Moment hierarchy for the spin-1/2 XY model in a field on a four-coordinated cubic net, J = (0.3, 1), h = 1.2

Spins 1/2 with Pauli matrices X, Y, Z sit on an infinite four-coordinated cubic net. Its 3D cell has twelve sites (A1 to A12), and A5(1,0,0) is A5 shifted by (1,0,0) cells. Each cell's 24 bonds form two symmetry classes:
class 1, J₁ = 0.3: A1–A5, A1–A5(1,0,0), A2–A6, A2–A6(0,0,1), A3–A4, A3–A4(0,1,0), A7–A8, A7–A8(0,0,−1), A9–A10, A9–A10(0,−1,0), A11–A12, A11–A12(−1,0,0) (making chains)
class 2, J₂ = 1: A1–A2, A1–A3, A2–A3(−1,1,1), A4–A7, A4–A12(0,−2,−1), A5–A8, A5–A9, A6–A10(1,0,−1), A6–A11, A7–A12(−1,−3,0), A8–A9(−1,−1,−1), A10–A11(0,−1,2) (making chains)
H = Σ J (XᵢXⱼ + YᵢYⱼ) − h Σ Zᵢ counts each bond once, with h = 1.2. Bound the ground-state energy per site, e.

Bounds and proved ranges are rounded outwards (lower ends down, upper ends up), and a tiny safety margin can shift even round values. Gaps and percentages come from the printed numbers.

Let t₁, t₂ be the means of ⟨XX + YY⟩ over each class and m that of ⟨Z⟩ over the sites. Then e = 0.3 t₁ + t₂ − 1.2 m. Averaged over spin rotations about z, a bond has ⟨XX⟩ = ⟨YY⟩ = t/2. Squares give a first bound. Products are symmetrized, so that anticommuting strings cancel, and a string outside H is bounded by ±1.
Call A1 site 0 and A5, A5(1,0,0), A2, A3 sites 1 to 4, with T₁ = X₀X₁+X₀X₂+Y₀Y₁+Y₀Y₂, T₂ = X₀X₃+X₀X₄+Y₀Y₃+Y₀Y₄ and T₃ = Z₀. For V = −2.03 − 0.12 T₁ − 0.42 T₂ + T₃,
  0 ≤ V² = 4.1209 + 0.4872 T₁ + 1.7052 T₂ − 4.06 T₃ + 0.0144 T₁² + 0.1008 T₁T₂ − 0.24 T₁T₃ + 0.1764 T₂² − 0.84 T₂T₃ + T₃².
On average T₁ = 2t₁, T₂ = 2t₂, T₃ = m, T₁² ≤ 12, T₁T₂ ≤ 8, T₁T₃ = 0, T₂² ≤ 12, T₂T₃ = 0 and T₃² = 1, so 0.9744 t₁ + 3.4104 t₂ − 4.06 m ≥ −8.2169.
Multiplying by 0.2932 gives e ≥ −2.4092 + R, with the remainder R = 0.01431 t₁ + 0.00008 t₂ − 0.00961 m (rounded away from zero). Since t₁ ≥ −2, t₂ ≥ −2 and m ≤ 1, R ≥ −0.03839. So e ≥ −2.4476.

Any state bounds e from above. These repeat a unit along the given cell vectors, perhaps with commuting or disjoint gates on top, so that interval arithmetic can evaluate them on the infinite lattice.
optimized unit | repeated by | e ≤
24 unentangled spins | (1,0,0) (0,1,0) (0,0,2) | −1.4701
24 spins with 48 commuting gates exp(−iθSᶻSᶻ), one a bond, in local axes | (1,0,0) (0,1,0) (0,0,2) | −1.5599
two 12-site clusters | (1,0,0) (0,1,0) (0,0,2) | −1.5605
two 12-site clusters joined by six 4-site gates | (1,0,0) (0,1,0) (0,0,2) | −1.5842

The matrix ⟨P†Q⟩ over any list of operators is positive semidefinite in every state. A ground state averaged over symmetries keeps its energy, so entries can be equated under translations and 24 point operations, and many vanish or coincide by spin symmetries and time reversal. Optimizing over the remaining entries, or moments, is a semidefinite program, whose dual certificate is verified in interval arithmetic. The list is centred on A1, with 1 included, and reach is the sum of an operator's sites' distances from the centre, in bonds. For example, with A1, A5, A2, A5(1,0,0) as sites 0 to 3, the matrix's real part includes
P \ Q | X₀ | X₁ | X₂ | iZ₀Y₂ | iZ₀Y₃
X₀ | 1 | (1/2)t₁ | (1/2)t₂ | (1/2)t₂ | (1/2)t₁
X₁ | (1/2)t₁ | 1 | ⟨X₁X₂⟩ | 0 | 0
X₂ | (1/2)t₂ | ⟨X₁X₂⟩ | 1 | −⟨Z₀Z₂⟩ | 0
iZ₀Y₂ | (1/2)t₂ | 0 | −⟨Z₀Z₂⟩ | 1 | ⟨Y₂Y₃⟩
iZ₀Y₃ | (1/2)t₁ | 0 | 0 | ⟨Y₂Y₃⟩ | 1

rung | operators added (how many) | moments | e ≥ | relative gap to −1.5842 | uncertified t₁, t₂, m | seconds
1 | X, Y, Z to reach 1 (15); H's own bond strings to reach 1 (8) | 19 | −2.0104 | 27% | −1.10, −1.26, 0.35 | <0.1
2 | X, Y, Z to reach 2 (51); H's own bond strings to reach 3 (32) | 247 | −1.9969 | 26% | −1.07, −1.22, 0.38 | <0.1
3 | other Pauli strings on bonds to reach 1 (28) | 327 | −1.8006 | 14% | −0.85, −1.13, 0.35 | 0.1
4 | products of spins two steps apart to reach 2 (162) | 1041 | −1.7456 | 10% | −0.80, −1.10, 0.34 | 1
5 | three-spin products to reach 2 (162) | 1186 | −1.7412 | 9.9% | −0.79, −1.09, 0.34 | 2
6 | other Pauli strings on bonds to reach 3 (112) | 2590 | −1.7388 | 9.8% | −0.79, −1.08, 0.35 | 9
Three-spin products live on connected triples.

Starting from rung 5's −1.7412, each group of operators is either dropped or extended by one shell:
operators | e ≥ if dropped | next reach (how many) | moments | e ≥ if extended
X, Y, Z | −1.7421 | not run | – | –
H's own bond strings | −1.7420 | not run | – | –
other Pauli strings on bonds | −1.7420 | 3 (112) | 2590 | −1.7388
products of spins two steps apart | −1.7678 | not run | – | –
three-spin products | −1.7456 | not run | – | –
Dropping products of spins two steps apart costs most, 0.0266 or 17% of that rung's gap. Adding other Pauli strings on bonds gained 0.1963 at first, but only 0.0008 of that is lost by dropping them now.

Rung 6 raises the −2.4476 worked out above to −1.7388, with a separate certificate that isn't printed. So −1.7388 ≤ e ≤ −1.5842, which is 0.1141 to 0.2687 below the unentangled state's −1.4701. Minimizing and maximizing a mean under rung 5 and e ≤ −1.5842 bounds it too.
symmetry-averaged mean | rung 6, uncertified | best trial state | proved range
t₁ | −0.787 | −0.355 | −1.148 to −0.083
t₂ | −1.084 | −1.000 | −1.336 to −0.601
m | 0.348 | 0.398 | 0.031 to 0.683
XX on A1–A6 (2 steps) | 0.383 | not run | −0.029 to 0.544
XX on A1–A1(1,0,0) (2 steps) | 0.373 | not run | −0.439 to 0.588
XX on A1–A7(0,1,0) (3 steps) | −0.389 | not run | −0.710 to 0.276
XX on A1–A2(1,0,0) (3 steps) | −0.393 | not run | not run
XX on A1–A10(0,−1,−1) (4 steps) | 0.372 | not run | not run

At other values of h, rung 5 and a state with commuting gates, its repeating unit and angles chosen afresh for each row, give these bounds, beside the rung's uncertified means:
h | e ≥ | e ≤ | relative gap | t₁ | t₂ | m | XX on A1–A6
0.45 | −1.5728 | −1.3590 | 16% | −0.85 | −1.27 | 0.11 | 0.41
0.7 | −1.6100 | −1.4038 | 15% | −0.84 | −1.23 | 0.18 | 0.40
0.95 | −1.6657 | −1.4701 | 13% | −0.82 | −1.17 | 0.26 | 0.40
1.45 | −1.8379 | −1.6755 | 9.7% | −0.74 | −0.99 | 0.43 | 0.36
1.7 | −1.9571 | −1.8197 | 7.6% | −0.68 | −0.86 | 0.52 | 0.33
2.2 | −2.2700 | −2.1999 | 3.2% | −0.46 | −0.52 | 0.73 | 0.23